Frustrating spins 3/2 and 5/2 on a pair of edge-sharing tetrahedra

Sites 1, 6 have spin s = 5/2; sites 2, 3, 4, 5 have spin s = 3/2. H = Σ J Sᵢ·Sⱼ over 11 bonds:
J = 1 on 1–2, 1–5, 2–3, 2–4, 2–6, 5–6
J = −1 on 1–6
J = x on 1–3, 1–4, 2–5, 3–4
As x rises from 0, bound the first point x* at which the ground state's total spin changes.

Bounds are rounded outwards (lower ones down, upper ones up), and the intercepts and slopes of the states' lines are rounded up. Percentages come from the printed bounds.

Write H = A + xB. For x ≤ 0, Lieb–Mattis applies to the sublattices {1,3,4,6} and {2,5}, of spins 2×5/2 + 2×3/2 = 8 and 2×3/2 = 3, so S = 5. Let E be the lowest energy with S = 5, and F that of the other 11 sectors. Certified diagonalization (<0.1 s) gives, at x = 0:
S | multiplets | energy ≥ | slope ⟨B⟩ ≤
1 | 119 | −22.751 | −3.499
2 | 171 | −24.251 | −1.499
3 | 191 | −25.683 | 1.864
4 | 180 | −27.138 | 6.241
5 | 148 | −28.604 | 11.626
6 | 106 | −24.504 | 11.016
7 | 66 | −19.408 | 10.528
8 | 35 | −13.206 | 10.117
The 4 sectors left out have energy ≥ −21.251.

Split B into solvable pieces, with S(…) summing spins:
  0.5 S(1,3,4)² ≥ 0.5×(1/2)×(3/2) = 0.375
  S₂·S₅ ≥ −(3/2)×(3/2 + 1) = −3.75
Subtract the squares' s(s+1) terms, 0.5×8.75 + 1×3.75 = 8.125. So B ≥ 0.375 − 3.75 − 8.125 = −11.5. By Weyl, F ≥ −27.138 − 11.5x while E's state at x = 0 gives E ≤ −28.603 + 11.626x, so x* ≥ 1.465/23.126 ≥ 0.0633.

E and F are concave, so they lie above their chords and below their states' lines ⟨A⟩ + x⟨B⟩. The spin holds while one of E's lines is under F's chords, and has changed once one of F's lines is under E's chords. A coarse scan first finds the spin changed at x = 0.5, so start there.
x = 0.5: E ≥ −22.982 with line −28.228 + 10.496x, and F ≥ −25.001 (S = 2) with line −24.249 − 1.499x.
  −28.603 + 11.626x minus F's chord is −1.465 at 0 and 2.211 at 0.5, so x* ≥ 0.5×1.465/3.676 ≥ 0.199.
  S = 4's line from x = 0, −27.137 + 6.241x, minus E's chord is 1.467 at 0 and −1.0345 at 0.5, so x* ≤ 0.5×1.467/2.5015 ≤ 0.294.
x = 0.25: E ≥ −25.73 with line −28.561 + 11.329x, and F ≥ −25.596 (S = 4) with line −27.113 + 6.071x.
  [0, 0.25] is safe: at worst, at 0.25, −25.728 < −25.596.
  −28.561 + 11.329x minus F's chord is −0.13275 at 0.25 and 2.1045 at 0.5, so x* ≥ 0.25 + 0.25×0.13275/2.23725 ≥ 0.264.
  −27.113 + 6.071x minus E's chord is 0.13475 at 0.25 and −1.0955 at 0.5, so x* ≤ 0.25 + 0.25×0.13475/1.23025 ≤ 0.278.
x = 0.28: E ≥ −25.3902 with line −28.546 + 11.271x, and F ≥ −25.4141 (S = 4) with line −27.105 + 6.0395x.
  −28.546 + 11.271x minus F's chord is −0.13225 at 0.25 and 0.02398 at 0.28, so x* ≥ 0.25 + 0.03×0.13225/0.15623 ≥ 0.2753.
  −27.105 + 6.0395x minus E's chord is 0.134875 at 0.25 and −0.02374 at 0.28, so x* ≤ 0.25 + 0.03×0.134875/0.158615 ≤ 0.2756.

So 0.2753 ≤ x* ≤ 0.2756. The width is 0.11% of the lower end, and Weyl's bound reached 23% of that end. To first order in x, S = 4 would cross at (−27.138 + 28.604)/(11.626 − 6.241) ≈ 0.272. Classical spins start to cant near 0.273. Further diagonalization finds a ground state with S = 4 at x = 0.277; S = 2 at x = 0.5; S = 1 at x = 1, 1.5 and 2; S = 2 at x = 3, 5 and 10.